Replacing the long-range repulsion in an 11-dot piece of the triangular lattice by a short-range lower bound

The dots, with one orbital each, lie on a triangular grid:

   1   2   3   4
 5   6   7   8   9
  10          11

The 19 nearest-neighbour bonds are 1–2–3–4, 5–6–7–8–9, 1–5, 1–6, 2–6, 2–7, 3–7, 3–8, 4–8, 4–9, 5–10, 6–10, 8–11 and 9–11. The Hamiltonian is H = −t Σ hᵢⱼ + U Σ nᵢ↑nᵢ↓ + Σ Vᵢⱼnᵢnⱼ, where hᵢⱼ = Σσ (c†ᵢσ cⱼσ + h.c.) hops along a bond. Here t = 1 and U = 4, so energies are in units of t. The last sum has each pair of dots once. At r spacings apart, Vᵢⱼ is 2/r rounded to 0.01.

E₀ is the lowest energy of this finite extended Hubbard model with three electrons. How much of the repulsion can a short-range model keep, while staying below it as an operator?

Bounds are rounded outwards (lower ones down, upper ones up), and the uniform repulsion W is rounded down. Errors come from the printed numbers.

Up to one-body terms the repulsion is ½Σᵢⱼ Vᵢⱼnᵢnⱼ, with Vᵢᵢ = U. Its rows for inequivalent dots are:
dot 1: 4.00, 2.00, 1.00, 0.67, 2.00, 2.00, 1.15, 0.76, 0.55, 1.15, 0.58
dot 2: 2.00, 4.00, 2.00, 1.00, 1.15, 2.00, 2.00, 1.15, 0.76, 1.00, 0.76
dot 5: 2.00, 1.15, 0.76, 0.55, 4.00, 2.00, 1.00, 0.67, 0.50, 2.00, 0.55
dot 6: 2.00, 2.00, 1.15, 0.76, 2.00, 4.00, 2.00, 1.00, 0.67, 2.00, 0.76
dot 7: 1.15, 2.00, 2.00, 1.15, 1.00, 2.00, 4.00, 2.00, 1.00, 1.15, 1.15
dot 10: 1.15, 1.00, 0.76, 0.58, 2.00, 2.00, 1.15, 0.76, 0.55, 4.00, 0.67

Put xᵢ = nᵢ − ρᵢ, with ρ = (0.26, 0.26, 0.26, 0.26, 0.3, 0.38, 0.24, 0.38, 0.3, 0.18, 0.18) rounded from the symmetry-averaged density of H's numerical ground state, so that Σxᵢ = 0; all eigenvalues below are on such neutral vectors. If V − W is positive semidefinite on them, dropping ½x·(V − W)x can only lower the energy. This is Onsager's argument, and it leaves the repulsion W and a one-body potential. The simpler model's ground state, tried in the full H, also gives an upper bound. A uniform on-site W can be as large as V's least eigenvalue, 1.268, whose charge pattern is (0.29, −0.55, 0.55, −0.29, −0.24, 0.24, 0.00, −0.24, 0.24, 0.01, −0.01). With W = 1.26, the dropped term's mean in H's numerical ground state is spread over V's eigenvectors as follows.

eigenvalue v | ⟨x²⟩ along it | ½(v − 1.26)⟨x²⟩
1.268 | 0.2774 | 0.001
1.295 | 0.2946 | 0.005
1.538 | 0.2721 | 0.038
1.606 | 0.2815 | 0.049
1.977 | 0.2422 | 0.087
2.098 | 0.2961 | 0.124
2.998 | 0.2096 | 0.182
3.065 | 0.2271 | 0.205
4.330 | 0.1702 | 0.261
7.258 | 0.0856 | 0.257

A small semidefinite program then chooses, for each of two ranges, a W that is positive semidefinite on neutral vectors and makes that mean nearly least, and V − W ⪰ 0 is checked exactly after rounding. The table has one entry of each symmetry class where some W isn't 0.

dot or pair | V | W on-site | W up to one bond
1 | 4.00 | 1.18 | 2.51
2 | 4.00 | 1.19 | 2.37
5 | 4.00 | 1.48 | 2.83
6 | 4.00 | 1.34 | 2.45
7 | 4.00 | 1.08 | 2.46
10 | 4.00 | 1.77 | 2.88
1–2 | 2.00 | 0 | 0.64
1–5 | 2.00 | 0 | 0.76
1–6 | 2.00 | 0 | 0.58
2–3 | 2.00 | 0 | 0.64
2–6 | 2.00 | 0 | 0.56
2–7 | 2.00 | 0 | 0.71
5–6 | 2.00 | 0 | 0.76
5–10 | 2.00 | 0 | 0.97
6–7 | 2.00 | 0 | 0.65
6–10 | 2.00 | 0 | 0.78

Each interacting model's energy is certified by Cholesky factorization in every spin sector, in about 0.03 s. The best determinant found gives −6.245, which is 0.129 above the last row's upper bound. Errors are measured from that bound, as shares of this correlation energy.

W | largest eigenvalue of V − W | dropped term's mean in H's state | Σ⟨nᵢ↑nᵢ↓⟩ in the simpler model | E₀ ≥ | E₀ ≤ | lower bound's error
none (Hartree) | 7.26 | 2.693 | 0.18 | −9.220 | −6.179 | 2206%
uniform on-site | 6.00 | 1.209 | 0.14 | −7.660 | −6.283 | 997%
on-site | 5.85 | 1.110 | 0.14 | −7.556 | −6.290 | 916%
up to one bond | 2.56 | 0.263 | 0.12 | −6.644 | −6.366 | 209%
all of V | 0.00 | 0.000 | 0.11 | −6.375 | −6.374 | –

Cutting V off in the fluctuations x, while keeping the one-body potential, isn't safe. Taking U alone or U and the bonds' Vᵢⱼ as W leaves least eigenvalues of −2.73 and −2.90 in V − W, and gives energies of about −4.418 and −6.094, both above E₀.